Density-matrix bounds for the 1-chlorovinyl radical (H₂CCCl) as the C1–C2 bond stretches, (7e, 6o)

The model geometry is planar Cs, with these bond lengths in Å: C1–C2 1.32; C2–Cl 1.67; C1–H1 1.09; C1–H2 1.09. Angles: Cl–C2–C1 135°, H1–C1–C2 122°, H2–C1–C2 120°. Dihedral: H1–C1–C2–Cl 0°. From there C1–C2 is set to r = 1.1, 1.32, 1.6, 1.9 and 2.2 Å, the pieces moving rigidly. At each point H is the Coulomb Hamiltonian of 7 electrons in the 6 natural orbitals of a ²A′ CASSCF/cc-pVDZ solution, with 12 inner orbitals (10 a′, 2 a″) kept full. This finite model is defined by its integrals in double precision, and its lower bounds say nothing about the continuum.

Orbitals at 1.32 Å (Cs labels; main atomic weights):
1 (a′): σ(C–H); C1 2p 37%, Cl 3p 23%, H1 1s 16%
2 (a′): σ(C1–C2); C1 2p 39%, C2 2s 26%, C2 2p 24%
3 (a″): π(C1–C2); C1 2p 52%, C2 2p 48%
4 (a′): on C2; C2 2p 69%, C2 2s 18%
5 (a″): π*(C1–C2); C2 2p 49%, C1 2p 48%
6 (a′): σ*(C1–C2); C1 2p 26%, C2 2s 26%, C1 2s 23%

E(r) is H's lowest doublet eigenvalue, in millihartree (mEh) from −536.310 hartree. The correlation energy will mean its depth below Φ, the high-spin determinant of these orbitals with most weight in that state. How do the lower bounds hold up along this path, and what do they prove about its shape?

Energy bounds are rounded outwards (lower ones down, upper ones up). The gaps and percentages that follow come from the printed numbers.

⟨H⟩ is linear in the one- and two-electron density matrices (the moments), so its minimum under conditions that every state obeys is a lower bound, here certified in interval arithmetic. The minimizing moments are called the optimum. With annihilators a, occupations n = a†a and their total N, ⟨B†B⟩ ≥ 0 for any linear combination B of monomials aa (D), a†a† (Q) or a†a (G). For aaa (T1) or a†aa (T2), the three-electron terms cancel in ⟨B†B + BB†⟩ ≥ 0. With S_z = S = 1/2, the sum rules are ⟨X(N↑ − 4)⟩ = ⟨X(N↓ − 3)⟩ = ⟨XS₊⟩ = 0 for X = 1 or a†a.

Full CI gives the trial state Ψ (²A′), which is numerically exact, so the gaps below are the lower bounds' own slack.
r | natural occupations | weight of Φ | correlation energy | E ≤
1.1 Å | 2.00 1.99 1.96 1.00 0.04 0.01 | 0.97 | 44.1 | 39.518
1.32 Å | 2.00 1.98 1.92 1.00 0.08 0.02 | 0.94 | 61.2 | −61.557
1.6 Å | 2.00 1.96 1.82 1.00 0.18 0.04 | 0.88 | 90.8 | −19.020
1.9 Å | 2.00 1.93 1.65 1.00 0.35 0.08 | 0.76 | 132 | 59.988
2.2 Å | 2.00 1.85 1.46 1.00 0.53 0.15 | 0.64 | 178 | 121.357

Lower bounds, with each gap as a share of the correlation energy:
r | DQ | DQG | DQG+T1 | DQG+T1+T2
1.1 Å | −62.2 (231%) | 38.028 (3.4%) | 38.980 (1.2%) | 39.496 (0.050%)
1.32 Å | −205.7 (236%) | −64.00 (4.0%) | −62.423 (1.4%) | −61.625 (0.11%)
1.6 Å | −226 (228%) | −23.77 (5.2%) | −20.578 (1.7%) | −19.264 (0.27%)
1.9 Å | −267 (248%) | 52.47 (5.7%) | 56.99 (2.3%) | 59.361 (0.48%)
2.2 Å | −295 (234%) | 110.37 (6.2%) | 116.95 (2.5%) | 120.120 (0.69%)
mean seconds | 0.1 | 0.2 | 0.4 | 2.6

Next is the DQG optimum, uncertified. An eigenvalue is the least value of a condition's mean square over B with coefficients of norm 1 (– if above −10⁻⁵). At 2.2 Å another doublet is so close that the optimum may resemble a mixture of states.
r | DQG gap | largest difference from Ψ's occupations | T1 eigenvalue | T2 eigenvalue | gap closed by T1
1.1 Å | 1.490 | 0.0024 | −0.00082 | −0.0013 | 64%
1.32 Å | 2.443 | 0.0059 | −0.0018 | −0.0027 | 65%
1.6 Å | 4.75 | 0.012 | −0.0050 | −0.0076 | 67%
1.9 Å | 7.518 | 0.0093 | −0.011 | −0.018 | 60%
2.2 Å | 10.987 | 0.10 | −0.036 | −0.046 | 60%

At 1.32 Å, Ψ has the leading weights |222100⟩ 0.943, |220120⟩ 0.029, |221110⟩ 0.010 (digits are occupations of that point's natural orbitals, in order). The DQG optimum violates T2, for example on orbitals 2 [σ(C1–C2)], 5 [π*(C1–C2)] and 6 [σ*(C1–C2)]. Take B₁ = a†₅↑a₆↓a₂↑ and B₂ = a†₅↓a₆↓a₂↓ (braces are anticommutators).
rounded mean of | Ψ | DQG
{B₁†, B₁} = n₂↑(1−n₅↑)n₆↓ + (1−n₂↑)n₅↑(1−n₆↓) = n₅↑ − n₂↑n₅↑ + n₂↑n₆↓ − n₅↑n₆↓ | 0.0028 | 0.0018
{B₂†, B₂} = n₂↓(1−n₅↓)n₆↓ + (1−n₂↓)n₅↓(1−n₆↓) | 0.0021 | 0.0013
{B₁†, B₂} = −[n₆↓ + (1−n₆↓)]a†₂↑a†₅↓a₅↑a₂↓ = −a†₂↑a†₅↓a₅↑a₂↓ | −0.0016 | −0.0023
In the last column the cross term's size exceeds the Cauchy–Schwarz limit √(0.0018×0.0013) = 0.0015. For B = B₁ + B₂, ⟨B†B + BB†⟩ = 0.0018 + 0.0013 − 2×0.0023 = −0.0015, against 0.0017 in Ψ. Alone, this 2×2 block gives E ≥ −63.98, closing 0.8% of the gap.

That optimum also violates T1, for example on orbitals 2 [σ(C1–C2)], 5 [π*(C1–C2)] and 6 [σ*(C1–C2)]. Take B₁ = a₆↓a₅↓a₂↑ and B₂ = a₆↓a₅↑a₂↓.
rounded mean of | Ψ | DQG
{B₁†, B₁} = n₂↑n₅↓n₆↓ + (1−n₂↑)(1−n₅↓)(1−n₆↓) = 1 − n₂↑ − n₅↓ − n₆↓ + n₂↑n₅↓ + n₂↑n₆↓ + n₅↓n₆↓ | 0.0021 | 0.0022
{B₂†, B₂} = n₂↓n₅↑n₆↓ + (1−n₂↓)(1−n₅↑)(1−n₆↓) | 0.0017 | 0.0014
{B₁†, B₂} = [n₆↓ + (1−n₆↓)]a†₂↑a†₅↓a₅↑a₂↓ = a†₂↑a†₅↓a₅↑a₂↓ | 0.0016 | 0.0023
In the last column the cross term's size exceeds the Cauchy–Schwarz limit √(0.0022×0.0014) = 0.0018. For B = B₁ − B₂, ⟨B†B + BB†⟩ = 0.0022 + 0.0014 − 2×0.0023 = −0.0010, against 0.0006 in Ψ. Alone, this 2×2 block gains next to nothing.

At 2.2 Å, where the DQG gap is largest in mEh, Ψ has the leading weights |222100⟩ 0.644, |220120⟩ 0.189, |221110⟩ 0.048. The DQG optimum violates T1, for example on orbitals 2 [σ(C1–C2)], 3 [π(C1–C2)], 4 [mixed], 5 [π*(C1–C2)] and 6 [σ*(C1–C2)]. Take B₁ = a₅↑a₄↓a₂↓ and B₂ = a₆↑a₃↓a₂↓.
rounded mean of | Ψ | DQG
{B₁†, B₁} = n₂↓n₄↓n₅↑ + (1−n₂↓)(1−n₄↓)(1−n₅↑) = 1 − n₂↓ − n₄↓ − n₅↑ + n₂↓n₄↓ + n₂↓n₅↑ + n₄↓n₅↑ | 0.075 | 0.099
{B₂†, B₂} = n₂↓n₃↓n₆↑ + (1−n₂↓)(1−n₃↓)(1−n₆↑) | 0.003 | 0.007
{B₁†, B₂} = [n₂↓ + (1−n₂↓)]a†₄↓a†₅↑a₆↑a₃↓ = a†₄↓a†₅↑a₆↑a₃↓ | −0.011 | −0.042
In the last column the cross term's size exceeds the Cauchy–Schwarz limit √(0.099×0.007) = 0.026. For B = B₁ + 2B₂, ⟨B†B + BB†⟩ = 0.099 + 4×0.007 − 4×0.042 = −0.041, against 0.043 in Ψ. Alone, this 2×2 block gives E ≥ 110.44, closing 0.6% of the gap.

That optimum also violates T2, for example on orbitals 2 [σ(C1–C2)], 4 [mixed], 5 [π*(C1–C2)] and 6 [σ*(C1–C2)]. Take B₁ = a†₅↑a₆↓a₄↑ and B₂ = a†₅↑a₆↓a₂↑.
rounded mean of | Ψ | DQG
{B₁†, B₁} = n₄↑(1−n₅↑)n₆↓ + (1−n₄↑)n₅↑(1−n₆↓) = n₅↑ − n₄↑n₅↑ + n₄↑n₆↓ − n₅↑n₆↓ | 0.054 | 0.066
{B₂†, B₂} = n₂↑(1−n₅↑)n₆↓ + (1−n₂↑)n₅↑(1−n₆↓) | 0.021 | 0.005
{B₁†, B₂} = [(1−n₅↑)n₆↓ − n₅↑(1−n₆↓)]a†₄↑a₂↑ = −(n₅↑ − n₆↓)a†₄↑a₂↑ | −0.024 | −0.034
In the last column the cross term's size exceeds the Cauchy–Schwarz limit √(0.066×0.005) = 0.018. For B = B₁ + 2B₂, ⟨B†B + BB†⟩ = 0.066 + 4×0.005 − 4×0.034 = −0.050, against 0.042 in Ψ. Alone, this 2×2 block gives E ≥ 110.44, closing 0.6% of the gap.

One point's lower bound and another's upper bound enclose E(2.2 Å) − E(1.32 Å), which the trial energies put at 182.914.
conditions | at least | at most | width over that
DQG | 110.37 − (−61.557) = 171.927 | 121.357 − (−64.00) = 185.357 | 7.3%
DQG+T1 | 116.95 − (−61.557) = 178.507 | 121.357 − (−62.423) = 183.78 | 2.9%
DQG+T1+T2 | 120.120 − (−61.557) = 181.677 | 121.357 − (−61.625) = 182.982 | 0.71%
DQG proves that 1.32 Å is the lowest of these points in this orbital space, whereas DQ cannot rule out 1.1 Å, 1.6 Å, 1.9 Å or 2.2 Å.